Bose–Hubbard model on the triangular lattice at fixed chemical potential: moment bootstrap

Each site of the infinite triangular lattice holds any number of bosons, n = b†b. A site has 6 neighbours.
H = −Σ_⟨ij⟩ (b_i†b_j + h.c.) + 20 Σ n_i(n_i − 1) − 16 Σ n_i.
Bound e, the lowest energy per site over all particle numbers.

Bounds and proved ranges are rounded outwards (lower ends down, upper ends up). Gaps come from the rounded bounds.

For a first lower bound, dropping (b_i − b_j)†(b_i − b_j) ≥ 0 from every bond leaves 20n(n − 1) − 22n on each site. For n = 0, 1, 2, … this convex function starts 0, −22, −4, 54, so e ≥ −22.

Trial states give the upper bounds −16 from mean-field theory, which has n = 1; −16.136 from a product of clusters of 4 sites. A pair gas starts from n = 1 everywhere, with energy −16. Exciting a bond to the normalized first-order correction to its two sites costs Δ = 40, with matrix element τ = 2. Let ψ be the square root of a distribution that excites disjoint bonds with weight y² each, y = 0.049. As ψ ≥ 0 and no off-diagonal element of H is positive, other hops can be dropped, and a bond that is excited with probability w adds at most w(Δ − 2τ/y). The monomer–dimer recursion gives w ≥ 0.002339. With 3 bonds per site that adds at most −0.292, so e ≤ −16.292.

The bootstrap works with the moments of a large periodic lattice's ground state, which stays a ground state when averaged over the space group, complex conjugation and the global phase. Let 1 be a neighbour of site 0, and average over the choices. Then
e = −16⟨n⟩ + 20⟨b†²b²⟩ − 6⟨b₀†b₁⟩.
Minimizing this under constraints that the ground state obeys gives a lower bound. For any operators O, the matrix ⟨O†O′⟩ is positive (positivity), and ⟨[H, O]⟩ = 0 (stationarity). As no O can lower the energy, the matrix G(O, O′) = ½⟨O†[H, O′] + O′†[H, O]⟩ is positive too (stability). For example,
G(b, b) = 16⟨n⟩ − 40⟨b†²b²⟩ + 6⟨b₀†b₁⟩
G(b†, b†) = −16 + 64⟨n⟩ + 40⟨b†²b²⟩ − 6⟨b₀†b₁⟩
G(n, n) = 6⟨b₀†b₁⟩
G(b², b²) = −8⟨b†²b²⟩ − 80⟨b†³b³⟩ + 12⟨b₀†²b₀b₁⟩
G(b†b², b†b²) = −24⟨b†²b²⟩ − 104⟨b†³b³⟩ − 40⟨b†⁴b⁴⟩ + 12⟨b₀†²b₀b₁⟩ + 6⟨b₀†³b₀²b₁⟩
G(b†², b†²) = 16 + 512⟨n⟩ + 488⟨b†²b²⟩ + 80⟨b†³b³⟩ − 24⟨b₀†b₁⟩ − 12⟨b₀†²b₀b₁⟩
G(b, b†b²) = −24⟨b†²b²⟩ − 40⟨b†³b³⟩ + 6⟨b₀†²b₀b₁⟩

The first rung is positivity for the operators 1, b₀², b₀³, and b, b† and n on site 0 and its 6 neighbours. Later rungs add stationarity and stability, which grow with the moments in use, and these groups of operators with their adjoints (not counting any that the first rung has):
hops (12 operators): b_i†b_j, n_j on bonds at site 0
far (24 operators): b within two steps
cubics (62 operators): b_i, n_i b_i, n_i b_j, b_i†b_j² on the hops' bonds
pairs (25 operators): b_i², b_i b_j there
quartics (37 operators): b_i†²b_i², b_i†²b_i b_j, n_i n_j there
integers: ⟨O†(n₀ − m)(n₀ − m − 1)O′⟩ is positive, for m = 0…3 and O of degree 2 or less
Each dual certificate is checked in interval arithmetic. Its residual is controlled by a priori bounds ⟨b†ᵏbᵏ⟩ ≤ 1.6, 0.86, 0.22, 0.097, … for k = 1, 2, …, which follow from G(bᵏ, bᵏ) ≥ 0.

Each row keeps the earlier constraints. Where there was a choice, the first column shows the gap that each candidate would leave, and the best was taken. Gaps to −16.292 are relative to the size of the best trial state's retained hopping energy, which is 0.573.
gap if added | added | moments | largest matrix | e ≥ | gap | seconds (other candidates excluded)
– | first rung | 9 | 8 | −22.051 | 1005% | 0.02
– | stationarity and stability | 14 | 8 | −22.051 | 1005% | 0.02
hops 126%, far 1005%, cubics 94%, pairs 1004%, quartics 718%, integers 995% | cubics | 65 | 38 | −16.831 | 94% | 0.07
hops 54%, far 84%, pairs 90%, quartics 54%, integers 45% | integers | 98 | 38 | −16.547 | 45% | 0.2
hops 42%, far 28%, pairs 44%, quartics 44% | far | 131 | 50 | −16.450 | 28% | 0.3
hops 27%, pairs 27%, quartics 27% | hops | 158 | 50 | −16.445 | 27% | 0.8
pairs 27%*, quartics 22% | quartics | 527 | 57 | −16.419 | 22% | 2
– | pairs | 527 | 57 | −16.418 | 22% | 3
The last rung has 51 stationarity equations. Its gap is 103% without stability, 43% without cubics, 37% without far, 27%* without quartics, 25% without hops, 23% without integers and still 22% without stationarity or without pairs. An asterisk means that the solver stalled short of the optimum, and the entry is the best that was certified with those constraints or some of them.

Some optimal moments of the first and last rungs follow. They are uncertified, and quantities at an optimum use their unrounded values. Extremizing a moment on the last rung, with the energy held below the best trial state's, proves a range for it. A dash marks a first-rung moment that isn't in e.
moment | first rung | last rung | proved range
⟨n⟩ | 1.050 | 0.999 | 0.978 to 1.007
⟨b†²b²⟩ | 0.052 | 0.032 | 0.014 to 0.042
⟨b₀†b₁⟩ | 1.05 | 0.18 | 0.09 to 0.23
⟨n₀n₁⟩ | – | 0.992 | 0.949 to 1.011
⟨b†³b³⟩ | – | 0.0003 | −0.0001 to 0.0011
At the last optimum, G(b, b†b²)² ≤ G(b, b) G(b†b², b†b²) reads 0.212² ≤ 15.8 × 0.350. The bounds leave open whether the density is exactly 1. In all, −16.418 ≤ e ≤ −16.292. Fitted to the last rung's moments, the operator A ≈ b₀ + 17.7n₀b₀ − 1.04 Σ_j b_j + 0.17n₀ Σ_j b_j − 0.82 Σ_j n_j b_j has ⟨A†A⟩ = 0.075 before rounding, against 1.0 for its first term alone, so its square is a nearly tight constraint.

With stationarity, stability, cubics, integers and far added, at other chemical potentials:
coefficient of Σ n | e ≥ | trial state's e | ⟨n⟩
4 | −0.35 | −0.22 | 0.12 to 0.35
−6 | −6.61 | −6.29 | 0.76 to 1.01
−26 | −26.57 | −26.29 | 0.99 to 1.17
−36 | −39.51 | −38.16 | 1.17 to 1.70